Weighted clusters for the transverse-field Ising ferromagnet on a modulated ruby lattice, J = (−1, −0.3, −0.6), h = 1

Spins 1/2 with Pauli matrices X, Y, Z sit on an infinite ruby lattice with a periodic pattern of couplings. Its 2D cell has six sites (A1 to A6), and A5(0,1) is A5 shifted by (0,1) cells. Each cell's twelve bonds form three symmetry classes:
class 1, J₁ = −1: A1–A5(0,1), A2–A3(−1,0), A4–A6 (making dimers)
class 2, J₂ = −0.3: A1–A3, A1–A6, A2–A4, A2–A5, A3–A6, A4–A5 (making triangles)
class 3, J₃ = −0.6: A1–A2, A3–A4(0,1), A5–A6(−1,0) (making dimers)
H = Σ J ZᵢZⱼ − h Σ Xᵢ counts each bond once, with h = 1. Bound the ground-state energy per site, e.

Bounds are rounded outwards (lower ones down, upper ones up). Gaps and percentages come from the printed numbers.

Let z₁, z₂, z₃ be the means of ⟨ZZ⟩ over each class and x that of ⟨X⟩ over the sites. Then e = −0.5 z₁ − 0.3 z₂ − 0.3 z₃ − x. A site's X term anticommutes with its half of its bonds, of norm 1.1. Their squares add, so e ≥ −√(1² + 1.1²) ≥ −1.4867.

Any state bounds e from above. These repeat a unit along the given cell vectors, perhaps with commuting or disjoint gates on top, so that interval arithmetic can evaluate them on the infinite lattice.
optimized unit | repeated by | e ≤
six unentangled spins | (1,0) (0,1) | −1.3272
six spins with 12 commuting gates exp(−iθSᶻSᶻ), one a bond, in local axes | (1,0) (0,1) | −1.3332
two 12-site clusters | (2,0) (0,2) | −1.3330
two 12-site clusters joined by eight 3-site gates | (2,−2) (1,1) | −1.3336

For Anderson's cluster bound, spread one cell's total couplings, −3 for z₁, −1.8 for z₂, −1.8 for z₃ and −6 for x, over the matching terms in a cluster, to make an operator W. Averaged over its symmetry copies, ⟨W⟩ = 6e in the ground state, so e ≥ λ/6 for its lowest eigenvalue λ. The weights can be tuned, and other terms added with weights that cancel over equivalent places, since neither changes that average. These are five of 35 clusters tried with tuned weights, each the best trade-off of bound and simplicity in its size range, except II, picked as a weaker contrast:
I, a square with two of its six neighbours: A1, A2, A4, A6, A3(−1,0), A5(0,1)
II, a class-3 bond with two of its six neighbours and two further sites: A1, A2, A3(−1,0), A5(0,1), A4(0,1), A6(−1,0)
III, a square with four of its six neighbours: A1, A2, A4, A6, A3(−1,0), A5(0,1), A3(0,−1), A5(1,0)
IV, a square with four of its six neighbours and two further sites: A1, A2, A4, A6, A3, A5, A3(−1,0), A5(0,1), A4(0,1), A6(−1,0)
V, a class-2 triangle with its six neighbours and three further sites: A1, A3, A6, A2, A4(0,1), A5(1,0), A4, A2(1,0), A5(0,1), A5, A2(0,1), A4(1,0)

The table has certified lower bounds on e, with the number of free weights in brackets. The gap is from a row's best bound to the best trial state's energy, relative to that energy's magnitude, 1.3336.
cluster | sites | bonds by class | equal weights | tuned weights | added pair terms | added three-site terms | gap | seconds
I | 6 | 3+2+1 | −1.3939 | −1.3475 (3) | −1.3475 (5) | none free | 1.0% | 0.1
II | 6 | 2+2+1 | −1.4058 | −1.3576 (2) | none free | none free | 1.8% | 0.1
III | 8 | 3+2+3 | −1.3978 | −1.3400 (5) | −1.3393 (15) | −1.3392 (22) | 0.42% | 0.5
IV | 10 | 3+8+3 | −1.3652 | −1.3380 (9) | −1.3359 (31) | −1.3357 (98) | 0.16% | 9
V | 12 | 3+12+3 | −1.4056 | −1.3375 (6) | −1.3359 (21) | not run | 0.17% | 11
On IV, tuned weights close 86% of the gap from −1.3652, added pair terms 6.6% and added three-site terms 0.63%.

Number the sites of III from 1 to 8. Each row's terms share its weight evenly.
for | terms | equal weight | mean in a ground state of that W | tuned weight
z₁ | 1–6, 2–5 | −2 | 0.719 | −1.7
z₁ | 3–4 | −1 | 0.846 | −1.3
z₂ | 1–4, 2–3 | −1.8 | 0.840 | −1.8
z₃ | 1–2 | −0.6 | 0.825 | −1
z₃ | 3–7, 4–8 | −1.2 | 0.552 | −0.8
x | 1, 2 | −1.5 | 0.403 | −2.6
x | 3, 4 | −1.5 | 0.400 | −2.4
x | 5, 6 | −1.5 | 0.666 | −0.7
x | 7, 8 | −1.5 | 0.820 | −0.3
Equal weights let x be 0.400 on site 3 but 0.820 on the equivalent site 7. Tuning gives these two terms the weights −1.2 and −0.15, and both means become 0.516 in a mixture of the tuned W's lowest states. With these rounded weights, interval Cholesky factorization proves W ≥ −8.0398, so e ≥ −1.3400.

That optimum still tells apart operators that the lattice makes equivalent. Added terms equalize the set below, the best of up to four tried, using one of the ten further free weights.
added terms | mean beforehand | weight
Z₅Z₆ | 0.732 | −0.187
Z₇Z₈ | 0.751 | 0.187
The nine earlier weights are now −1.954, −1.046, −1.8, −1.244, −0.556, −2.915, −2.059, −1.026, 0. With this rounding, W ≥ −8.0374, so e ≥ −1.3396, a gain of 0.0004. The table's −1.3393 comes from a separate certificate, with all 15 free weights tuned to seven decimals.

The best lower bound is the table's entry for IV with added three-site terms, whose certificate isn't printed. So −1.3357 ≤ e ≤ −1.3336. Quantum Monte Carlo on 864 sites at temperature 1/10 gives an uncertified −1.3339 ± 0.0005.

Retuning cluster IV, without added terms, at other values of h gives these bounds, beside its uncertified means:
h | e ≥ | z₁ | z₂ | z₃ | x
0.25 | −1.1143 | 0.99 | 0.99 | 0.99 | 0.11
0.5 | −1.1574 | 0.95 | 0.95 | 0.95 | 0.23
0.75 | −1.2308 | 0.88 | 0.87 | 0.87 | 0.36
1.25 | −1.4859 | 0.61 | 0.53 | 0.58 | 0.68
1.5 | −1.6743 | 0.46 | 0.34 | 0.40 | 0.82
2 | −2.1152 | 0.29 | 0.17 | 0.23 | 0.92
Used as a trial state at another h, the original ground state has energy e + (−x)(h − 1), which can't be below that row's bound. Since e ≤ −1.3336, h = 1.25 gives x ≤ (−1.4859 + 1.3336)/(−0.25) ≤ 0.610 and h = 0.75 gives x ≥ (−1.2308 + 1.3336)/0.25 ≥ 0.411.